Bose–Bose mixture on the simple orthorhombic lattice at filling 1/4 + 1/4

Each site of the infinite simple orthorhombic lattice holds any number of bosons a and b, with n = n_a + n_b. A site has 2 a-axis bonds, 2 b-axis bonds and 2 c-axis bonds.
H = −Σ_a-axis K_ij − ¼ Σ_b-axis K_ij − 2 Σ_c-axis K_ij + Σ u_i, with K_ij = a_i†a_j + b_i†b_j + h.c. and u = (5/2)n_a(n_a − 1) + (5/2)n_b(n_b − 1) − (5/4)n_a n_b.
Bound e, the lowest energy per site at mean density ⟨n_a⟩ = 1/4 and ⟨n_b⟩ = 1/4.

Bounds and percentage ranges are rounded outwards (lower ends down, upper ends up). Gaps and other percentages come from the printed numbers.

Anderson's bound writes H as a sum of overlapping cluster Hamiltonians h, each at least its lowest level. A chemical potential handles the density: replacing u by v = u + 6.82n shifts e by 3.41. Each h conserves N = Σ n, so small N can be diagonalized (levels at or near the minimum are rounded down, to certified floors). For the tail of large N, h is bounded by a sum of one-site floors, since ±K_ij ≤ n_i + n_j, and minimizing over the composition gives u ≥ (15/16)n² − (5/2)n.
An a-axis bond has h = −K₁₂ + (2/13)(v₁ + v₂). On |a, b⟩, |ab, 0⟩ (symmetrized) it is [682/325, −2; −2, 1239/650]. For N = 0…4 the lowest levels, with their (N_a, N_b), are 0, 0.049 (1, 0), −0.0001 (1, 1), 0.3 (2, 1), 0.503 (2, 2). For whole n the floor is (15/104)n² − (109/325)n ≥ 0.3n − 451/650 on each end, so h ≥ 0.3N − 451/325, which is at least 0.1123 from N = 5 on.
A b-axis bond has 1/4 times the h of an a-axis bond.
A c-axis bond has 2 times the h of an a-axis bond.
So e ≥ −3.41 − 0.0001 − 0.0001 − 0.0002 ≥ −3.411.

Trial states bound e from above. The best Gutzwiller product of one-site states that was found has probabilities P(0), P(1), … ≈ 0.595, 0.321, 0.074, 0.009, 0.001, <0.001, … with |⟨a⟩| = 0.50 and |⟨b⟩| = 0.50. From its unrounded amplitudes, on-site energy 0.083 and hopping −3.186 give e ≤ −3.103. Products of clusters of 2 sites, holding 1/2 of the c-axis bonds, give −3.108. Those of 3 sites, holding 2/3 of the c-axis bonds, give −3.111.

In the table, a cluster's bonds first have equal weights within a class, each with its share of its ends. Then each u, n_a, n_b and bond gets its own weight. The chemical potential is optimized for every entry. Sectors up to the listed N are certified one by one, on symmetric states, which hold the lowest level by Perron–Frobenius. Gaps from the reweighted bounds to −3.111 are relative to T = 3.18, the size of the hopping energy in the cluster product.
clusters | sites | N ≤ | states in the largest sector | e ≥ (equal) | e ≥ (reweighted) | gap | seconds
bonds | 2, 2, 2 | 18 | 50 | −3.411 | −3.411 | 9.4% | 2
pairs of adjacent bonds of one class | 3, 3, 3 | 8 | 117 | −3.360 | −3.359 | 7.8% | 1
4-rings | 4, 4, 4 | 10 | 784 | −3.336 | −3.334 | 7.0% | 5

Once averaged over the lattice's symmetries, a state has the same ⟨n⟩, ⟨u⟩ and ⟨K⟩ throughout each class, and reweighting exploits that. The optimum of the equally weighted 4-rings has these uncertified averages (leaving out a cluster whose bonds' best weights are nearly 0, where any missing share lies):
part | averages | its best share of the class's u or K
α: 4 sites of degree 2 | ⟨n⟩ = 0.50, ⟨u⟩ = −0.089 | 0.80
2 a-axis bonds α–α | ⟨K⟩ = 0.99 | 1.00
2 c-axis bonds α–α | ⟨K⟩ = 0.99 | 0.80
β: 4 sites of degree 2 | ⟨n⟩ = 0.50, ⟨u⟩ = −0.100 | 0.20
2 b-axis bonds β–β | ⟨K⟩ = 0.98 | 0.99
2 c-axis bonds β–β | ⟨K⟩ = 1.00 | 0.20
After reweighting, ⟨u⟩ = −0.089 on sites, ⟨K⟩ = 1.00 on a-axis bonds, ⟨K⟩ = 1.00 on c-axis bonds and ⟨K⟩ = 1.00 on b-axis bonds. Leaving the weights of n, of u or of the bonds unoptimized gives −3.335, −3.336 or −3.336. With all weights free, also making equivalent sites agree on every P(n) up to n = 4 adds nothing visible. Thus −3.334 ≤ e ≤ −3.111, and the Gutzwiller bound is too high by 0.25% to 7.3% of T.

With the hopping scaled by s, using reweighted pairs of adjacent bonds of one class:
s | e ≥ | Gutzwiller e ≤
1/4 | −0.936 | −0.779
1/2 | −1.739 | −1.529
3/4 | −2.548 | −2.310
5/4 | −4.171 | −3.902
3/2 | −4.983 | −4.705
2 | −6.607 | −6.316
As e is concave in s, the true hopping energy at s = 1 is at least (−6.607 + 3.111)/1 = −3.496 and at most (−3.111 + 0.936)/0.75 = −2.9.